A Schur complement for the four-state quantum Potts model on a star with three arms

The bonds ⟨ij⟩ are 1–2, 1–3, 1–4. Each site has one of four colours. A bond with equal colours has energy J, and each change of one site's colour has amplitude −h. Enclose the lowest eigenvalue E₀ for
  (a) J = 3; h = 1
  (b) J = 2; h = 1
  (c) J = 4; h = 1 on site 1 and 3 elsewhere

Bounds, including intermediate ones, are rounded outwards (lower ones down, upper ones up). Percentages come from the rounded numbers as printed.

(a) No off-diagonal element is positive, so by Perron–Frobenius some ground state is nonnegative and has every symmetry. Up to the site permutations (2 3 4) and (2 3), and renaming the colours, the amplitudes (with their weights) are ψ₁ on AAAA (4), ψ₂ on AAAB (36), ψ₃ on AABB (36), ψ₄ on AABC (72), ψ₅ on ABBB (12), ψ₆ on ABBC (72), ψ₇ on ABCD (24). The weight w counts the configurations that share an amplitude. H is symmetric for the squared norm Σ wψ², and ⟨H⟩ = Σ wψ(Hψ)/Σ wψ². On the amplitudes, H acts as
  (Hψ)₁ = 9ψ₁ − 9ψ₂ − 3ψ₅
  (Hψ)₂ = −ψ₁ + 4ψ₂ − 3ψ₃ − 4ψ₄ − 2ψ₆
  (Hψ)₃ = −3ψ₂ + 3ψ₃ − 4ψ₄ − ψ₅ − 4ψ₆
  (Hψ)₄ = −2ψ₂ − 2ψ₃ − ψ₄ − 2ψ₆ − 2ψ₇
  (Hψ)₅ = −ψ₁ − 3ψ₃ − 2ψ₅ − 6ψ₆
  (Hψ)₆ = −ψ₂ − 2ψ₃ − 2ψ₄ − ψ₅ − 4ψ₆ − 2ψ₇
  (Hψ)₇ = −6ψ₄ − 6ψ₆

Single out ψ₆, which has the lowest diagonal entry. Call its index a, and write Hₐₖ for the coefficient of ψₖ in (Hψ)ₐ. The block Q of the other amplitudes has no positive off-diagonal element. So for any positive vector u, it exceeds the diagonal matrix of the ratios dₖ = (Qu)ₖ/uₖ by a sum of squares. Eliminating those amplitudes then proves H ≥ E, if E is below every dₖ and Σₖ HₐₖHₖₐ/(dₖ − E) ≤ Hₐₐ − E. With u = (1, …, 1) the ratios are −3, −4, −5, −7, −6, −6, and E = −10.67 passes:
  2/(−4 + 10.67) + 8/(−5 + 10.67) + 4/(−7 + 10.67) + 6/(−6 + 10.67) + 12/(−6 + 10.67) ≤ 6.6551 ≤ −4 + 10.67 = 6.67.

With u = (5, 6, 8, 8, 12, 11) the ratios are −9, −37/6, −19/4, −29/4, −53/12, −48/11, and E = −10.3 passes:
  2/(−37/6 + 10.3) + 8/(−19/4 + 10.3) + 4/(−29/4 + 10.3) + 6/(−53/12 + 10.3) + 12/(−48/11 + 10.3) ≤ 6.2781 ≤ −4 + 10.3 = 6.3.

For an upper bound, ψ = (2, 3, 4, 4, 6, 6, 6) has Hψ = (−27, −30, −43, −42, −62, −61, −60) and ⟨H⟩ = (−216 − 3240 − 6192 − 12096 − 4464 − 26352 − 8640)/(16 + 324 + 576 + 1152 + 432 + 2592 + 864) ≤ −10.2753. Second-order perturbation theory, Hₐₐ − Σₖ HₐₖHₖₐ/(Hₖₖ − Hₐₐ), gives −4 − 1/4 − 8/7 − 4/3 − 3 − 3 ≈ −12.726, provably too low.

Hence −10.3 ≤ E₀ ≤ −10.2753, a gap of 0.24% of the trial energy's depth below the best unsymmetrized configuration (at 0). Numerically (uncertified) E₀ ≈ −10.2811, so the lower bound has 77% of the slack.

(b) Now
  (Hψ)₁ = 6ψ₁ − 9ψ₂ − 3ψ₅
  (Hψ)₂ = −ψ₁ + 2ψ₂ − 3ψ₃ − 4ψ₄ − 2ψ₆
  (Hψ)₃ = −3ψ₂ + 2ψ₃ − 4ψ₄ − ψ₅ − 4ψ₆
  (Hψ)₄ = −2ψ₂ − 2ψ₃ − 2ψ₄ − 2ψ₆ − 2ψ₇
  (Hψ)₅ = −ψ₁ − 3ψ₃ − 2ψ₅ − 6ψ₆
  (Hψ)₆ = −ψ₂ − 2ψ₃ − 2ψ₄ − ψ₅ − 4ψ₆ − 2ψ₇
  (Hψ)₇ = −6ψ₄ − 6ψ₆

Single out ψ₆. With u = (1, …, 1) the ratios are −6, −6, −6, −8, −6, −6, and E = −10.98 passes:
  2/(−6 + 10.98) + 8/(−6 + 10.98) + 4/(−8 + 10.98) + 6/(−6 + 10.98) + 12/(−6 + 10.98) ≤ 6.9648 ≤ −4 + 10.98 = 6.98.

With u = (5, 6, 7, 7, 9, 9) the ratios are −51/5, −7, −41/7, −58/7, −44/9, −14/3, and E = −10.77 passes:
  2/(−7 + 10.77) + 8/(−41/7 + 10.77) + 4/(−58/7 + 10.77) + 6/(−44/9 + 10.77) + 12/(−14/3 + 10.77) ≤ 6.7554 ≤ −4 + 10.77 = 6.77.

For an upper bound, ψ = (3, 3, 4, 4, 5, 5, 5) has Hψ = (−24, −35, −42, −42, −55, −54, −54) and ⟨H⟩ = (−288 − 3780 − 6048 − 12096 − 3300 − 19440 − 6480)/(36 + 324 + 576 + 1152 + 300 + 1800 + 600) = −4286/399 ≤ −10.7418. Second-order perturbation theory gives −4 − 1/3 − 4/3 − 2 − 3 − 3 ≈ −13.667, provably too low.

Hence −10.77 ≤ E₀ ≤ −10.7418, a gap of 0.26% of the trial energy's depth below the best unsymmetrized configuration (at 0). Numerically E₀ ≈ −10.7498, so the lower bound has 72% of the slack.

(c) Now
  (Hψ)₁ = 12ψ₁ − 27ψ₂ − 3ψ₅
  (Hψ)₂ = −3ψ₁ + 2ψ₂ − 7ψ₃ − 12ψ₄ − 2ψ₆
  (Hψ)₃ = −7ψ₂ + 4ψ₃ − 12ψ₄ − 3ψ₅ − 8ψ₆
  (Hψ)₄ = −6ψ₂ − 6ψ₃ − 4ψ₄ − 6ψ₆ − 4ψ₇
  (Hψ)₅ = −ψ₁ − 9ψ₃ − 2ψ₅ − 18ψ₆
  (Hψ)₆ = −ψ₂ − 4ψ₃ − 6ψ₄ − 3ψ₅ − 10ψ₆ − 6ψ₇
  (Hψ)₇ = −12ψ₄ − 18ψ₆

Single out ψ₆. With u = (1, …, 1) the ratios are −18, −20, −18, −20, −12, −12, and E = −28.1 passes:
  2/(−20 + 28.1) + 32/(−18 + 28.1) + 36/(−20 + 28.1) + 54/(−12 + 28.1) + 108/(−12 + 28.1) ≤ 17.9218 ≤ −10 + 28.1 = 18.1.

With u = (6, 7, 8, 8, 10, 10) the ratios are −49/2, −156/7, −143/8, −81/4, −49/5, −48/5, and E = −27.6 passes:
  2/(−156/7 + 27.6) + 32/(−143/8 + 27.6) + 36/(−81/4 + 27.6) + 54/(−49/5 + 27.6) + 108/(−48/5 + 27.6) ≤ 17.5985 ≤ −10 + 27.6 = 17.6.

For an upper bound, ψ = (3, 3, 4, 4, 5, 5, 5) has Hψ = (−60, −89, −108, −108, −139, −138, −138) and ⟨H⟩ = (−720 − 9612 − 15552 − 31104 − 8340 − 49680 − 16560)/(36 + 324 + 576 + 1152 + 300 + 1800 + 600) ≤ −27.4786. Second-order perturbation theory gives −10 − 1/6 − 16/7 − 6 − 27/4 − 54/5 ≈ −36.002, provably too low.

Hence −27.6 ≤ E₀ ≤ −27.4786, a gap of 0.44% of the trial energy's depth below the best unsymmetrized configuration (at 0). Numerically E₀ ≈ −27.4970, so the lower bound has 85% of the slack.